Ising triangular-lattice fragment of six spins with a staggered mode

With Pauli matrices X, Y, Z, and no cut-off on the quanta, whose energy is the unit,
H = h + a†a + gV(a + a†), g = 0.4,
h = 0.25(X₁ + X₂ + X₃ + X₄ + X₅ + X₆) − 0.25(Z₁Z₂ + Z₁Z₆ + Z₂Z₃ + Z₂Z₅ + Z₂Z₆ + Z₃Z₄ + Z₃Z₅ + Z₄Z₅ + Z₅Z₆),
V = Z₁ − Z₂ + Z₃ − Z₄ + Z₅ − Z₆.
Enclose the lowest energy E.

Bounds are rounded outwards (lower ones down, upper ones up). Gaps come from the printed numbers.

h has the lowest level −2.527. With |A|² = A†A, dropping |a + gV|² leaves h − 0.16V² ≥ −4.672, where
V² = 6 − 2(Z₁Z₂ − Z₁Z₃ + Z₁Z₄ − Z₁Z₅ + Z₁Z₆ + Z₂Z₃ − Z₂Z₄ + Z₂Z₅ − Z₂Z₆ + Z₃Z₄ − Z₃Z₅ + Z₃Z₆ + Z₄Z₅ − Z₄Z₆ + Z₅Z₆).
The bound ignores the commutators
C = [h, V] = −0.5i(Y₁ − Y₂ + Y₃ − Y₄ + Y₅ − Y₆),
D = [V, C] = −X₁ − X₂ − X₃ − X₄ − X₅ − X₆,
C†C = 1.5 − 0.5(Y₁Y₂ − Y₁Y₃ + Y₁Y₄ − Y₁Y₅ + Y₁Y₆ + Y₂Y₃ − Y₂Y₄ + Y₂Y₅ − Y₂Y₆ + Y₃Y₄ − Y₃Y₅ + Y₃Y₆ + Y₄Y₅ − Y₄Y₆ + Y₅Y₆).

Eigenstates have ⟨[H, Va]⟩ = ⟨(C − V)a − gV²⟩ = 0. Adding cg times this and its adjoint turns the square into |a + g(1 − c)V − gcC|², and leaves h − g²[(1 + c²)V² − c(1 − c)D + c²C†C]. Its lowest level, a lower bound on E for any c, is at least −4.670 at c = 0.01, −4.670 at 0.02, −4.671 at 0.03 and −4.676 at 0.05 (near the best of eleven values tried, 10 ms in all). For c = 0.02 the operator is
h − 0.160064V² + 0.003136D − 0.000064C†C = −0.96048 + 0.246864(X₁ + X₂ + X₃ + X₄ + X₅ + X₆) + 0.000032(Y₁Y₂ − Y₁Y₃ + Y₁Y₄ − Y₁Y₅ + Y₁Y₆ + Y₂Y₃ − Y₂Y₄ + Y₂Y₅ − Y₂Y₆ + Y₃Y₄ − Y₃Y₅ + Y₃Y₆ + Y₄Y₅ − Y₄Y₆ + Y₅Y₆) + 0.070128(Z₁Z₂ + Z₁Z₆ + Z₂Z₃ + Z₂Z₅ + Z₃Z₄ + Z₄Z₅ + Z₅Z₆) − 0.320128(Z₁Z₃ − Z₁Z₄ + Z₁Z₅ + Z₂Z₄ − Z₃Z₆ + Z₄Z₆) − 0.570128(Z₂Z₆ + Z₃Z₅).

The adiabatic bound works with the coordinate q = (a + a†)/2 instead. The zero-point energy of an oscillator of frequency κ gives a†a ≥ (1 − κ²)q² − (1 − κ)/2, and what is left can be minimized at each q. The lowest level of h + 0.8qV is concave in q, so it lies above its chords, and its slope is at most 4.8 in size. At q = 0, ±0.4, …, ±2.8 it is at least −2.527, −2.613, −3.274, −4.844, −6.645, −8.508, −10.395, −12.293. With κ = 0.05 the worst piece is 0.927 − 4.7175q + 0.9975q² − 0.475, at q ≈ 2.365, so E ≥ −5.126. A finer and wider grid gives −5.125 at κ = 0.05, and a coherent state at q = 2.4 gives E ≤ −4.634.

Ritz gives −2.602 with 1 quantum, −2.676 with 2, −3.479 with 4, −4.410 with 8 and −4.64276 with 16. From below, E ≥ x if every 64×64 pivot Fₙ = h + n − x − (n + 1)g²VFₙ₊₁⁻¹V is positive, where a completed square shows Fₙ ≥ n/2 for large n. With that and Ritz at 36 quanta, E is in [−4.6434005, −4.6434004] (0.2 s). Relative to the shift from h's level (≈ 2.12) the gaps are 1.3% (square), 1.3% (commutator) and 23% (adiabatic).

uncertified means | h | V² | D | C†C
lowest level at c = 0 | 0.86 | 34.57 | 1.31 | 1.41
at c = 0.02 | 0.87 | 34.61 | 1.29 | 1.42
Ritz state, with ⟨a†a⟩ ≈ 5.6 | 0.94 | 34.99 | 1.07 | 1.50

As g varies, with the lower bounds on the left:
g | square | commutator (c) | adiabatic (κ) | E | coherent state
0.1 | −2.536 | −2.533 (0.25) | −2.557 (0.94) | [−2.531, −2.530] | −2.526
0.2 | −2.567 | −2.554 (0.25) | −2.652 (0.75) | [−2.544, −2.543] | −2.526
0.3 | −2.673 | −2.645 (0.15) | −2.902 (0.25) | [−2.582, −2.581] | −2.526
0.4 | −4.672 | −4.670 (0.02) | −5.125 (0.05) | [−4.644, −4.643] | −4.634
0.6 | −11.770 | −11.769 (0.01) | −12.259 (0) | [−11.760, −11.759] | −11.749
0.8 | −21.822 | −21.822 (0) | −22.316 (0) | [−21.817, −21.816] | −21.813